Lowest level of a polyomino of 16 squares with free and attractive walls

· · A · ·
B C D E ·
F G H I J
K L M N ·
· O P · ·

In the union of these 16 unit squares, a particle has the energy ∫|∇ψ|² + ∮αψ², so that ∂ψ/∂n + αψ = 0 on the boundary. Here α = −1.5 along the right of N; and α = 0 (free, or Neumann) on every other wall. Bound the lowest eigenvalue λ, in the continuum. Which shared edges matter most to the lower bound?

Bounds are rounded outwards (lower ones down, upper ones up). Gaps and losses come from the printed bounds.

A constant ψ gives λ ≤ (−1.5×1)/16 = −3/32. Along a straight run of squares, the energy per unit probability is at least the lowest level of an interval with the same length and end coefficients.

direction | runs | length | α at the ends | level ≥
along x | A | 1 | 0, 0 | 0
along x | BCDE | 4 | 0, 0 | 0
along x | FGHIJ | 5 | 0, 0 | 0
along x | KLMN | 4 | −1.5, 0 | −2.251
along x | OP | 2 | 0, 0 | 0
along y | ADHMP | 5 | 0, 0 | 0
along y | BFK, EIN | 3 | 0, 0 | 0
along y | CGLO | 4 | 0, 0 | 0
along y | J | 1 | 0, 0 | 0

No square's two runs are cheaper than K's, so slicing gives λ ≥ −2.251.

From above, try a piecewise bilinear ψ with these corner values:

 ·  ·  1  1  ·  ·
 0  1  1  1  2  ·
 0  1  1  2  3  4
 1  1  1  4  7  3
 1  1  1  3 19  ·
 ·  1  1  1  ·  ·

Summed over A to P, ∫|∇ψ|² = (0 + 6 + 0 + 4 + 12 + 4 + 0 + 34 + 82 + 52 + 0 + 0 + 40 + 892 + 0 + 16)/6 = 571/3 and ∫ψ² = (36 + 12 + 36 + 58 + 150 + 22 + 36 + 160 + 616 + 670 + 36 + 36 + 202 + 2854 + 36 + 88)/36 = 1262/9. The integral of ψ² is 181 where α = −1.5. So λ ≤ −1461/2524 ≤ −0.5788.

Hersch's method gives each shared edge its own number p, and adds p∫ψ² over that edge to the energy on one side and −p∫ψ² on the other, which changes nothing in total. Each square then separates into intervals with these Robin coefficients at their ends (α at walls), and λ is at least the lowest square's level. The table gives each interval's two coefficients and its ground state, with rounded constants and coordinates measured within the square, and adds up the exact levels, each rounded down.

square | x ends: ground state | y ends: ground state | level ≥
A | (0, 0): 1 | (−0.8, 0): cosh(1.03(1−y)) | −1.066
B | (0, −0.7): cosh(0.948x) | (−0.2, 0): cosh(0.463(1−y)) | −0.898 − 0.215 = −1.113
C | (0.7, −0.7): exp(0.7x) | (−0.5, 0): cosh(0.772(1−y)) | −0.490 − 0.596 = −1.086
D | (0.7, −0.3): sin(0.409x + 0.53) | (−1.1, 0.8): cosh(1.14(1−y) + 0.87) | 0.167 − 1.300 = −1.133
E | (0.3, 0): cos(0.522(1−x)) | (−1, 0): cosh(1.20(1−y)) | 0.272 − 1.440 = −1.168
F | (0, −0.9): cosh(1.12x) | (−0.1, 0.2): cos(0.278y + 0.35) | −1.247 + 0.077 = −1.170
G | (0.9, −1.2): cosh(1.23x + 0.93) | (−0.1, 0.5): cos(0.555y + 0.18) | −1.519 + 0.308 = −1.211
H | (1.2, −1.2): exp(1.2x) | (−0.4, 1.1): sin(0.459(1−y) + 0.39) | −1.440 + 0.210 = −1.230
I | (1.2, 0.8): cos(1.30x − 0.75) | (−1.6, 1): cosh(1.63(1−y) + 0.71) | 1.685 − 2.656 = −0.971
J | (−0.8, 0): cosh(1.03(1−x)) | (0, 0): 1 | −1.066
K | (0, −0.9): cosh(1.12x) | (0, 0.1): cos(0.311y) | −1.247 + 0.096 = −1.151
L | (0.9, −1.1): cosh(1.13x + 1.1) | (0, 0.1): cos(0.311y) | −1.269 + 0.096 = −1.173
M | (1.1, −1.5): cosh(1.52x + 0.91) | (1.1, 0.4): cos(1.12y − 0.78) | −2.321 + 1.253 = −1.068
N | (1.5, −1.5): exp(1.5x) | (0, 1.6): cos(1.01y) | −2.250 + 1.016 = −1.234
O | (0, −0.8): cosh(1.03x) | (0, 0): 1 | −1.066
P | (0.8, 0): cos(0.791(1−x)) | (0, −1.1): cosh(1.28y) | 0.625 − 1.647 = −1.022

Hence λ ≥ −1.234, set by N. Subdividing tightens this. Each row below uses the optimal p on its grid for the lower bound, and Rayleigh–Ritz with piecewise biquadratic functions for the upper one. Graded parts grow as 1:3:5:… from both ends.

parts per side | numbers p | functions | lower | upper | gap/(−upper) | time
1 | 22 | 85 | −1.192 | −0.969 | 23% | 7 ms
2 equal | 108 | 297 | −1.111 | −1.011 | 9.9% | 20 ms
4 graded | 472 | 1105 | −1.058 | −1.029 | 2.8% | 40 ms
8 graded | 1968 | 4257 | −1.0403 | −1.0330 | 0.71% | 0.1 s
16 graded | 8032 | 16705 | −1.0355 | −1.0335 | 0.19% | 0.7 s

The undivided squares give −1.192 with optimal p. Here one edge at a time is held at p = 0, a plain Neumann cut, and the others are re-optimized.

edge | size of its best p | λ ≥ | loss
I–N | 1.68 | −2.155 | 0.963
M–N | 1.57 | −1.497 | 0.305
I–J | 0.87 | −1.283 | 0.091
H–I | 1.15 | −1.272 | 0.080
M–P | 1.20 | −1.231 | 0.039
E–I | 1.04 | −1.212 | 0.020
D–H | 1.11 | −1.205 | 0.013
G–H | 1.20 | −1.201 | 0.009
L–M | 1.10 | −1.201 | 0.009
H–M | 0.45 | −1.200 | 0.008
O–P | 0.88 | −1.198 | 0.006
A–D | 0.87 | −1.194 | 0.002
C–D | 0.75 | −1.194 | 0.002
K–L | 0.94 | −1.193 | 0.001

No other edge costs more than the last row.